An interlayer exciton in a magnetic field

The carriers' planes are d = 5 apart, so v = 1/√(r² + 25). In excitonic units the relative motion in the continuum plane has H = −½∇² + V, with V = −v + 0.0078125r² for equal masses and zero pseudomomentum in a field B = 0.25. Enclose E, the lowest level with angular momentum m = 0.

Bounds are rounded outwards (lower ones down, upper ones up), and coefficients so as to lower each tangent and raise the parabola. Gaps and percentages come from the printed numbers.

Near 0, v ≈ 0.2 − 0.004r², and far out v ≈ 1/r − 12.5/r³. Since V ≥ −1/r, the Coulomb level with no nodes, n = 1/2, gives E ≥ −1²/(2·0.5²) = −2. V is convex in 1/r, so it lies above its tangent at r = 1.8, −0.0907 − 0.13/r. Hence E ≥ −0.0907 − 0.13²/(2·0.5²) ≥ −0.1245. V is concave in r², so it lies below the parabola −0.1963 + 0.01061r² that touches at r = 2.6. Its frequency is ω = √0.02122, so E ≤ −0.1963 + ω ≤ −0.0506.

The positive function ψ = (r + 67)^(670) exp(−10r) has
  Hψ/ψ = V − 50 + 6705/(r + 67) − 224115/(r + 67)².
Interval arithmetic shows that this exceeds −0.055 everywhere, so by Barta's theorem E does too.
Some values, each from the unrounded v:
r | r·v | V | tangent | parabola | Hψ/ψ
0.07 | 0.0140 | −0.200 | −1.95 | −0.196 | −0.0510
0.2 | 0.0400 | −0.200 | −0.741 | −0.196 | −0.0514
0.6 | 0.119 | −0.196 | −0.307 | −0.192 | −0.0524
1 | 0.196 | −0.188 | −0.221 | −0.186 | −0.0531
2 | 0.371 | −0.154 | −0.156 | −0.154 | −0.0536
4 | 0.625 | −0.0312 | −0.123 | −0.0265 | −0.0530
6 | 0.768 | 0.153 | −0.112 | 0.186 | −0.0532
10 | 0.894 | 0.692 | −0.104 | 0.865 | −0.0301

Temple's E ≥ ⟨H⟩ − variance/(ρ − ⟨H⟩) needs a floor ρ under all but one level of m = 0. The tangent at r = 3.3, with n = 3/2, gives 0.1389 − 0.7287²/(2·1.5²) ≥ 0.0208. Counting nodes in a staircase below V gives ρ = 0.218. The trial φ = (1 + 0.66r)exp(−0.66r) has Hφ = (0.4356 − 0.143748r)exp(−0.66r) + Vφ, so ⟨H⟩ ≈ 0.0726000 − 0.1789368 + 0.0597834 = −0.0465534, the first term being kinetic, with variance 0.00483. Subtracting 0.00483/0.265 gives E ≥ −0.065.

Lehmann's and Ritz's bounds from (1 + αr)exp(−αr), with a geometric sequence of α chosen afresh in each row. The moments (uncertified) are Ritz's, and the variance is that of the mixture with the highest Temple bound. Gaps are relative to the last ⟨v⟩.
functions | first α | ratio | ⟨r⟩ | ⟨v⟩ | variance | lower | upper | gap/⟨v⟩ | seconds, given the α
1 | 0.66 | – | 2.36 | 0.179 | 0.0048 | −0.065 | −0.046 | 0.11 | 0.02
2 | 0.88 | 1.2 | 2.33 | 0.180 | 0.0013 | −0.0560 | −0.0521 | 0.022 | 0.03
3 | 1 | 1.2 | 2.35 | 0.179 | 4.1e-4 | −0.0540 | −0.0529 | 0.0061 | 0.04
5 | 0.7 | 1.3 | 2.35 | 0.179 | 5.1e-5 | −0.05336 | −0.05321 | 8.4e-4 | 0.04
8 | 0.7 | 1.2 | 2.35 | 0.179 | 9.4e-7 | −0.0532435 | −0.0532405 | 1.7e-5 | 0.07
12 | 0.5 | 1.2 | 2.35 | 0.179 | 4.3e-8 | −0.05324116 | −0.05324102 | 7.8e-7 | 0.1

So −0.05324116 ≤ E ≤ −0.05324102. Half of the variance comes from r < 2.2 with one function, and from r < 5.2 with 12. Relative to ⟨v⟩, the earlier lower bounds fall short of the best upper one by 1090% (Coulomb), 40% (tangent) and 0.98% (Barta).

Some low levels:
m, level | tangent | parabola | lower | upper
0, 1 | −0.1245 | −0.0506 | −0.05325 | −0.05324
1, 1 | 0.0208 | 0.0922 | 0.08858 | 0.08859
0, 2 | 0.0208 | 0.2306 | 0.22347 | 0.22350
2, 1 | 0.1612 | 0.2306 | 0.22688 | 0.22690
1, 2 | 0.1612 | 0.3663 | 0.35767 | 0.35774
0, 3 | 0.1612 | 0.4999 | 0.48865 | 0.48895
So 2p lies at least 0.134 below 2s.